Two-electron density-matrix bounds for formaldazine (H₂CNNCH₂) with C1–N1 at 2.5 Å, (8e, 8o)

The model geometry is C2, with these bond lengths in Å: C1–N1, C2–N2 1.26; N1–N2 1.27; C1–H1, C2–H3 1.09; C1–H2, C2–H4 1.08. Angles: N2–N1–C1 132°, H1–C1–N1 124°, H2–C1–N1 118°. Dihedrals: C2–N2–N1–C1 102°, N2–N1–C1–H1 −10°, H2–C1–N1–N2 169°. From there C1–N1 is set to 2.5 Å, the pieces moving rigidly. H is the Coulomb Hamiltonian of 8 electrons in the 8 natural orbitals of a singlet CASSCF/6-31G solution, with 11 inner orbitals kept full. This finite model is defined by its integrals in double precision, and its lower bounds say nothing about the continuum.

Orbitals (main atomic weights):
1: σ(C1–H1); H1 1s 43%, C1 2p 37%
2: π(N1–N2, C2–N2); N2 2p 54%, C2 2p 29%
3: σ(C1–N1); C1 2p 36%, N1 2p 35%
4: π(C1–N1); C1 2p 49%, N1 2p 43%
5: π*(C1–N1); C1 2p 50%, N1 2p 42%
6: σ*(C1–N1); C1 2p 37%, N1 2p 31%, C2 2p 17%
7: π*(N1–N2, C2–N2); N2 2p 45%, C2 2p 37%
8: σ*(C1–H1); H1 1s 54%, C1 2p 31%

The determinant Φ with occupations |22220000⟩ lies at −186.3519 hartree. E is H's lowest singlet eigenvalue, in millihartree (mEh) from there, and −E will be called the correlation energy. How closely does each positivity condition bound E, and what does it forbid?

Energy bounds are rounded outwards (lower ones down, upper ones up). The gaps and percentages that follow come from the printed numbers, and are rounded down where marked ≥.

⟨H⟩ is linear in the one- and two-electron density matrices (the moments), so its minimum under conditions that every state obeys is a lower bound, here certified in interval arithmetic. The minimizing moments are called the optimum. With annihilators a, occupations n = a†a and their total N, ⟨B†B⟩ ≥ 0 for any linear combination B of monomials aa (D), a†a† (Q) or a†a (G). For aaa (T1) or a†aa (T2), the three-electron terms cancel in ⟨B†B + BB†⟩ ≥ 0. The moments are spin-invariant, and obey the sum rules ⟨X(N − 8)⟩ = ⟨XS_z⟩ = 0 for X = 1 or a†a. So the 8 electrons form 10 singlet and 18 triplet pairs, as do the 8 holes. The 1,108 distinct moments fill blocks of these sizes.
operators | size
D, Q, spin 0 | 36
D, Q, spin 1 | 28
G, spin 0 | 64
G, spin 1 | 64
T1, spin 1/2 | 168
T1, spin 3/2 | 56
T2, spin 1/2 | 512
T2, spin 3/2 | 224

H couples Φ by V = 200 mEh to a function with occupations |22202000⟩ that lies Δ = 72 above it, so those two alone reach about Δ/2 − √(V² + Δ²/4) = −167. Full CI (1,764 singlet functions) gives a state Ψ with the leading weights |22220000⟩ 0.332, |22202000⟩ 0.213, |22111100⟩ 0.165, |22020200⟩ 0.115, |22002200⟩ 0.089, |21120110⟩ 0.022 and occupations 1.979, 1.902, 1.354, 1.156, 0.843, 0.646, 0.099, 0.021. With such a weight, Φ may lie well above the Hartree–Fock determinant, which would make relative gaps look smaller. Ψ proves E ≤ −361.335 and is numerically exact, so a lower bound's gap to that is its own slack. Among cheaper upper bounds, CISD (153 functions) gives −274, CISDT (569 functions) gives −279 and CISDTQ (1,195 functions) gives −355.0.

In the ladder, Pauli caps each spin orbital at one electron. An eigenvalue is the least value of a condition's mean square over B with coefficients of norm 1, and the last column has those below −10⁻⁵ of the next two conditions, at each optimum.
conditions | E ≥ | gap | gap over −E | seconds | eigenvalues
D | −5294 | 4932.665 | 1365% | 0.4 | Q −3.0, G −12
D+Pauli | −3905 | 3543.665 | 981% | 0.5 | Q −1.0, G −5.6
DQ | −2505 | 2143.665 | 593% | 0.5 | G −3.0, T1 −0.50
DG | −383.0 | 21.665 | 6.0% | 0.7 | Q −0.076, T1 −0.077
DQG | −374.54 | 13.205 | 3.7% | 0.8 | T1 −0.037, T2 −0.060
DQG+T1 | −364.94 | 3.605 | 1.0% | 1.6 | T2 −0.0075
DQG+T2 | −362.149 | 0.814 | 0.23% | 15 | T1 −0.00018
DQG+T1+T2 | −362.115 | 0.780 | 0.22% | 17 | –

D alone lets orbital 1 [σ(C1–H1)] hold 3.85 electrons, and Pauli closes 28% of the D gap.

The D+Pauli optimum violates Q, for example on orbital 1 [σ(C1–H1)]. For B = a†₁↑a†₁↓, B†B = (1−n₁↑)(1−n₁↓) = 1 − n₁↑ − n₁↓ + n₁↑n₁↓ has the mean 0.009 in Ψ, but −0.966 in that optimum. In all, Q closes 40% of the D+Pauli gap. Imposing this inequality alone gives E ≥ −3388, or 37% of the gain from Q.

The DQ optimum violates G, for example on orbitals 2 [π(N1–N2, C2–N2)], 4 [π(C1–N1)] and 5 [π*(C1–N1)]. Take B₁ = a†₂↑a₄↓ and B₂ = a†₂↑a₅↓.
rounded mean of | Ψ | DQ
B₁†B₁ = (1−n₂↑)n₄↓ = n₄↓ − n₂↑n₄↓ | 0.027 | −0.170
B₂†B₂ = (1−n₂↑)n₅↓ = n₅↓ − n₂↑n₅↓ | 0.020 | −0.197
B₁†B₂ = (1 − n₂↑)a†₄↓a₅↓ | −0.003 | −0.683
The last column's −0.197 for B₂ is already impossible, and the cross term makes it worse. For B = B₁ + B₂, ⟨B†B⟩ = −0.170 − 0.197 − 2×0.683 = −1.733, against 0.041 in Ψ. In all, G closes 99.4% of the DQ gap. Imposing this 2×2 block alone gives E ≥ −2501, or 0.2% of the gain from G. All of G on these 3 orbitals gives E ≥ −2496, or 0.4% of that gain.

The DG optimum violates Q, for example on orbitals 1 [σ(C1–H1)], 4 [π(C1–N1)] and 5 [π*(C1–N1)]. Take B₁ = a†₅↑a†₅↓, B₂ = a†₄↑a†₄↓ and B₃ = a†₁↑a†₁↓.
rounded mean of | Ψ | DG
B₁†B₁ = (1−n₅↑)(1−n₅↓) = 1 − n₅↑ − n₅↓ + n₅↑n₅↓ | 0.486 | 0.577
B₂†B₂ = (1−n₄↑)(1−n₄↓) = 1 − n₄↑ − n₄↓ + n₄↑n₄↓ | 0.330 | 0.334
B₃†B₃ = (1−n₁↑)(1−n₁↓) = 1 − n₁↑ − n₁↓ + n₁↑n₁↓ | 0.009 | 0.016
B₁†B₂ = a₅↓a₅↑a†₄↑a†₄↓ = a†₄↑a†₄↓a₅↓a₅↑ | −0.400 | −0.422
B₁†B₃ = a₅↓a₅↑a†₁↑a†₁↓ = a†₁↑a†₁↓a₅↓a₅↑ | −0.002 | −0.051
B₂†B₃ = a₄↓a₄↑a†₁↑a†₁↓ = a†₁↑a†₁↓a₄↓a₄↑ | 0.002 | −0.012
For B = 2B₁ + 2B₂ + 3B₃, the last column gives ⟨B†B⟩ = 4×0.577 + 4×0.334 + 9×0.016 − 8×0.422 − 12×0.051 − 12×0.012 = −0.344, against 0.145 in Ψ. In all, Q closes 39% of the DG gap. Imposing this 3×3 block alone gives E ≥ −382.7, or 3.5% of the gain from Q. All of Q on these 3 orbitals gives E ≥ −381.8, or 14% of that gain.

The DQG optimum violates T1, for example on orbitals 3 [σ(C1–N1)], 4 [π(C1–N1)], 5 [π*(C1–N1)] and 6 [σ*(C1–N1)]. Take B₁ = a₆↑a₄↓a₄↑ and B₂ = a₅↑a₄↑a₃↓ (braces are anticommutators).
rounded mean of | Ψ | DQG
{B₁†, B₁} = n₄↑n₄↓n₆↑ + (1−n₄↑)(1−n₄↓)(1−n₆↑) = 1 − n₄↑ − n₄↓ − n₆↑ + n₄↑n₄↓ + n₄↑n₆↑ + n₄↓n₆↑ | 0.360 | 0.396
{B₂†, B₂} = n₃↓n₄↑n₅↑ + (1−n₃↓)(1−n₄↑)(1−n₅↑) | 0.119 | 0.062
{B₁†, B₂} = −[n₄↑ + (1−n₄↑)]a†₄↓a†₆↑a₅↑a₃↓ = −a†₄↓a†₆↑a₅↑a₃↓ | −0.199 | −0.178
In the last column the cross term's size exceeds the Cauchy–Schwarz limit √(0.396×0.062) = 0.157. For B = B₁ + 2B₂, ⟨B†B + BB†⟩ = 0.396 + 4×0.062 − 4×0.178 = −0.068, against 0.040 in Ψ. In all, T1 closes 73% of the DQG gap. Imposing this 2×2 block alone gives E ≥ −374.39, or 1.6% of the gain from T1. All of T1 on these 4 orbitals gives E ≥ −372.69, or 19% of that gain.

The DQG optimum violates T2, for example on orbitals 3 [σ(C1–N1)], 4 [π(C1–N1)], 5 [π*(C1–N1)] and 6 [σ*(C1–N1)]. Take B₁ = a†₆↓a₅↑a₃↑ and B₂ = a†₅↓a₅↑a₄↑.
rounded mean of | Ψ | DQG
{B₁†, B₁} = n₃↑n₅↑(1−n₆↓) + (1−n₃↑)(1−n₅↑)n₆↓ = n₆↓ + n₃↑n₅↑ − n₃↑n₆↓ − n₅↑n₆↓ | 0.357 | 0.372
{B₂†, B₂} = n₄↑n₅↑(1−n₅↓) + (1−n₄↑)(1−n₅↑)n₅↓ | 0.122 | 0.057
{B₁†, B₂} = −[n₅↑ + (1−n₅↑)]a†₃↑a†₅↓a₆↓a₄↑ = −a†₃↑a†₅↓a₆↓a₄↑ | −0.199 | −0.178
In the last column the cross term's size exceeds the Cauchy–Schwarz limit √(0.372×0.057) = 0.146. For B = B₁ + 2B₂, ⟨B†B + BB†⟩ = 0.372 + 4×0.057 − 4×0.178 = −0.112, against 0.049 in Ψ. In all, T2 closes 94% of the DQG gap. Imposing this 2×2 block alone gives E ≥ −374.18, or 2.9% of the gain from T2. All of T2 on these 4 orbitals gives E ≥ −372.59, or 16% of that gain.

The DQG+T1 optimum violates T2, for example on orbitals 3 [σ(C1–N1)], 4 [π(C1–N1)], 5 [π*(C1–N1)], 6 [σ*(C1–N1)] and 8 [σ*(C1–H1)]. Take B₁ = a†₃↓a₆↑a₅↑, B₂ = a†₆↓a₅↑a₃↑, B₃ = a†₅↓a₅↑a₄↑ and B₄ = a†₈↓a₈↑a₄↑, with {B₁†, B₄} = {B₂†, B₄} = 0.
rounded mean of | Ψ | DQG+T1
{B₁†, B₁} = (1−n₃↓)n₅↑n₆↑ + n₃↓(1−n₅↑)(1−n₆↑) = n₃↓ − n₃↓n₅↑ − n₃↓n₆↑ + n₅↑n₆↑ | 0.4529 | 0.4850
{B₂†, B₂} = n₃↑n₅↑(1−n₆↓) + (1−n₃↑)(1−n₅↑)n₆↓ | 0.3568 | 0.3451
{B₃†, B₃} = n₄↑n₅↑(1−n₅↓) + (1−n₄↑)(1−n₅↑)n₅↓ | 0.1222 | 0.1030
{B₄†, B₄} = n₄↑n₈↑(1−n₈↓) + (1−n₄↑)(1−n₈↑)n₈↓ | 0.0014 | 0.0014
{B₁†, B₂} = [n₅↑ + (1−n₅↑)]a†₆↑a†₆↓a₃↓a₃↑ = a†₆↑a†₆↓a₃↓a₃↑ | −0.3475 | −0.3510
{B₁†, B₃} = [n₅↑ + (1−n₅↑)]a†₅↓a†₆↑a₄↑a₃↓ = a†₅↓a†₆↑a₄↑a₃↓ | 0.2170 | 0.2132
{B₂†, B₃} = −[n₅↑ + (1−n₅↑)]a†₃↑a†₅↓a₆↓a₄↑ = −a†₃↑a†₅↓a₆↓a₄↑ | −0.1992 | −0.1837
{B₃†, B₄} = [n₄↑ + (1−n₄↑)]a†₅↑a†₈↓a₈↑a₅↓ = a†₅↑a†₈↓a₈↑a₅↓ | −0.0009 | −0.0014
For B = B₁ − 2B₂ − 6B₃ − 4B₄, the last column gives ⟨B†B + BB†⟩ = 0.4850 + 4×0.3451 + 36×0.1030 + 16×0.0014 + 4×0.3510 − 12×0.2132 − 24×0.1837 − 48×0.0014 = −0.0346, against 0.2637 in Ψ. In all, T2 closes 78% of the DQG+T1 gap. Imposing this 4×4 block alone gains next to nothing. All of T2 on these 5 orbitals gives E ≥ −364.85, or 3.2% of the gain from T2.

The optima's moments, here and above, are uncertified. In this selection, n with no arrow counts both spins, and S is an orbital's spin.
rounded mean of | Ψ | DQG+T1+T2 | DQG+T1 | DQG | DQ
n₁ | 1.979 | 1.979 | 1.976 | 1.974 | 1.000
n₂ | 1.902 | 1.901 | 1.900 | 1.895 | 1.000
n₃ | 1.354 | 1.362 | 1.378 | 1.411 | 1.000
n₄ | 1.156 | 1.170 | 1.190 | 1.199 | 1.000
n₅ | 0.843 | 0.828 | 0.804 | 0.785 | 1.000
n₆ | 0.646 | 0.640 | 0.629 | 0.605 | 1.000
n₇ | 0.099 | 0.100 | 0.103 | 0.106 | 1.000
n₈ | 0.021 | 0.021 | 0.021 | 0.025 | 1.000
a†₅↑a†₅↓a₄↓a₄↑ | −0.400 | −0.398 | −0.407 | −0.438 | 0.000
a†₆↑a†₆↓a₃↓a₃↑ | −0.348 | −0.348 | −0.351 | −0.366 | −0.201
a†₇↑a†₇↓a₂↓a₂↑ | −0.147 | −0.147 | −0.154 | −0.178 | −0.006
S₅·S₆ | −0.096 | −0.099 | −0.092 | −0.082 | 0.000
S₃·S₄ | −0.096 | −0.099 | −0.092 | −0.083 | 0.012

So −362.115 ≤ E ≤ −361.335. CISD provably holds at least 274/374.54 ≥ 73.1% of the correlation energy by DQG, and 274/362.115 ≥ 75.6% by DQG+T1+T2.